Moments of a positive wave function for a sextic potential in three dimensions

(a) A particle in three dimensions has H = −∇² + V with V = r⁶/4 − 2r⁴ − r² (ħ²/2m = 1). E₀ is its lowest energy with angular momentum ℓ = 2. Enclose E₀ by the method of Handy and Bessis, with no trial state.
(b) As in (a), with ℓ = 3.

Bounds are rounded outwards (lower ones down, upper ones up). Gaps and percentages come from the rounded numbers as printed.

(a) Writing ψ = r²Yf(r), with Y a spherical harmonic, makes f a radial function in 7 dimensions, with ∇²f = f″ + 6f′/r and weight r⁶.

The lowest eigenfunction f is positive, so μₙ = (r²ⁿ e^(r² − r⁴/8), f) are moments of a positive measure; set μ₀ = 1. Moving H onto the test function gives Eμₙ = (H(r²ⁿ e^(r² − r⁴/8)), f), which fixes each next moment.

Eμ₀ = −14μ₀ − μ₁/2 gives μ₁ = −2E − 28. Now μ₁ ≥ 0, that is E ≤ −14.

Eμ₁ = −14μ₀ − 22μ₁ + 3μ₂/2 gives μ₂ = (−4E² − 144E − 1204)/3. By Cauchy–Schwarz, μ₀μ₂ − μ₁² ≥ 0, that is −4E² − 120E − 889 ≥ 0. Its real zeros are near −16.65831 and −13.3. It is negative for E ≤ −16.659, so E₀ > −16.659.

Eμ₂ = −36μ₁ − 30μ₂ + 7μ₃/2 gives μ₃ = (−8E³ − 528E² − 11480E − 78288)/21. By Cauchy–Schwarz, μ₁μ₃ − μ₂² ≥ 0, that is −4E⁴ − 264E³ − 6209E² − 62076E − 223195 ≥ 0. Its real zeros are near −26.7, −16.3883, −13.4 and −9.54. It is negative on [−16.38, −14], so E₀ < −16.38.

So −16.659 ≤ E₀ ≤ −16.380, a gap of 3.6% of the height above the bottom of the well (7.85). Numerically (uncertified) E₀ ≈ −16.5648. On the same scale the lower bound misses it by 1.2%, and the upper bounds −14.000 and −16.380 by 33% and 2.4%.

(b) Writing ψ = r³Yf(r), with Y a spherical harmonic, makes f a radial function in 9 dimensions, with ∇²f = f″ + 8f′/r and weight r⁸.

Eμ₀ = μ₁/2 − 18μ₀ gives μ₁ = 2E + 36. Now μ₁ ≥ 0, that is E ≥ −18.

Eμ₁ = −18μ₀ − 26μ₁ + 5μ₂/2 gives μ₂ = (4E² + 176E + 1908)/5. By Cauchy–Schwarz, μ₀μ₂ − μ₁² ≥ 0, that is −4E² − 136E − 1143 ≥ 0. Its real zeros are near −18.8 and −15.1972. It is negative for E ≥ −15.19, so E₀ < −15.19.

Eμ₂ = −44μ₁ − 34μ₂ + 9μ₃/2 gives μ₃ = (8E³ + 624E² + 16664E + 145584)/45. By Cauchy–Schwarz, μ₁μ₃ − μ₂² ≥ 0, that is −4E⁴ − 312E³ − 8575E² − 99324E − 409941 ≥ 0. Its real zeros are near −32.9, −18.8, −15.8556 and −10.5. It is negative on [−18, −15.86], so E₀ > −15.86.

So −15.86 ≤ E₀ ≤ −15.19, a gap of 7.4% of the height above the bottom of the well (9.08). Numerically (uncertified) E₀ ≈ −15.338. On the same scale the lower bounds −18.00 and −15.86 miss it by 29% and 5.7%, and the upper by 1.6%.